A waveguide of width 3 with one bulge

x | 0 | 2 | 8 | 14 | 20
ceiling | 3 | 4 | 8 | 6 | 4
floor | 0 | 1 | 2 | 1 | 1

Two hard walls run straight between these heights, and level beyond them. Bound the eigenvalues λₙ of −∇² below the continuum.

Bounds are rounded outwards (lower ones down, upper ones up), and all levels with the potential V are rounded down. Gaps and percentages come from the printed numbers.

The continuum's edge is π²/9 = 1.096623. A cross-section of width w costs at least V = π²/w², so the lowest level of −f″ + Vf is a lower bound. Trial states f(x) times the local transverse ground state instead see W = V + (π²(a² + ab + b²)/3 + (a − b)²/4)/w², where a and b are the floor's and ceiling's slopes. So every level of −f″ + Wf is an upper bound (Born–Huang).

x | w | a, b | Ww²
0 to 2 | 3 | 1/2, 1/2 | 5π²/4 = 12.34
2 to 8 | 3 to 6 | 1/6, 2/3 | 43π²/36 + 1/16 = 11.85
8 to 14 | 6 to 5 | −1/6, −1/3 | 115π²/108 + 1/144 = 10.52
14 to 20 | 5 to 3 | 0, −1/3 | 28π²/27 + 1/36 = 10.26

At the energy edge − κ², the solution that decays on the left starts with f′/f = κ. By Sturm, a level lies lower exactly if f has a node or ends with f′/f < −κ. In unit steps, integrate with each step's least V at κ = 0.86, and with its largest W at κ = 0.81. The integration carries unrounded values.

to x | w there | least V | f′/f | largest W | f′/f
1 | 3 | 1.097 | 0.860 | 1.371 | 0.940
2 | 3 | 1.097 | 0.860 | 1.371 | 0.961
3 | 7/2 | 0.806 | 0.715 | 1.317 | 0.940
4 | 4 | 0.617 | 0.575 | 0.967 | 0.771
5 | 9/2 | 0.487 | 0.451 | 0.741 | 0.614
6 | 5 | 0.395 | 0.338 | 0.585 | 0.474
7 | 11/2 | 0.326 | 0.229 | 0.474 | 0.345
8 | 6 | 0.274 | 0.116 | 0.392 | 0.219
9 | 35/6 | 0.274 | 0.028 | 0.309 | 0.066
10 | 17/3 | 0.290 | −0.040 | 0.327 | −0.048
11 | 11/2 | 0.307 | −0.094 | 0.348 | −0.151
12 | 16/3 | 0.326 | −0.138 | 0.370 | −0.265
13 | 31/6 | 0.347 | −0.172 | 0.394 | −0.427
14 | 5 | 0.370 | −0.193 | 0.421 | −0.785
15 | 14/3 | 0.395 | −0.192 | 0.471 | −3.381
16 | 13/3 | 0.453 | −0.121 | 0.547 | node
17 | 4 | 0.526 | 0.044 | 0.641 | –
18 | 11/3 | 0.617 | 0.272 | 0.763 | –
19 | 10/3 | 0.734 | 0.489 | 0.924 | –
20 | 3 | 0.888 | 0.665 | 1.140 | –

The first ends above −0.86 with no node, so no level is below 0.3570. The second has a node, so λ₁ ≤ 0.4406. These and finer steps give these levels, where with V only the first is a bound:

step | levels with V | with W
1 | 0.3620, 0.5175, 0.6940, 0.8780, 1.0546 | 0.4273, 0.6189, 0.8302, 1.0361
1/4 | 0.3732, 0.5374, 0.7225, 0.9115, 1.0818 | 0.4130, 0.5929, 0.7937, 0.9941
1/32 | 0.3768, 0.5436, 0.7314, 0.9219, 1.08856 | 0.4092, 0.5860, 0.7838, 0.9825

Cutting off a lead 1.5 widths down with a Robin wall of coefficient κ leaves a tail that costs at least its threshold minus κ². So λₙ is at least the smaller of that and the cut region's n-th level, which finite elements bound by Lehmann–Goerisch. The same functions, with tails that decay at the rate κ, give upper bounds. Binding is the edge minus the upper bound.

n | κ | lower | upper | binding/edge | gap/binding
1 | 0.8343 | 0.400296 | 0.400297 | 63.5% | 0.00014%
2 | 0.7232 | 0.573399 | 0.573400 | 47.7% | 0.00019%
3 | 0.5739 | 0.767185 | 0.767186 | 30.0% | 0.00030%
4 | 0.3827 | 0.950105 | 0.950107 | 13.4% | 0.0014%

Neumann cuts at x = 0 and 20 leave level 5 at or above 1.115, so exactly four levels lie below the edge. Of the binding energies of the first four, in steps of 1/32, V gives 103%, 106%, 111% and 119%, and W gives 99%, 98%, 95% and 78%. The stepped V also has one spurious level.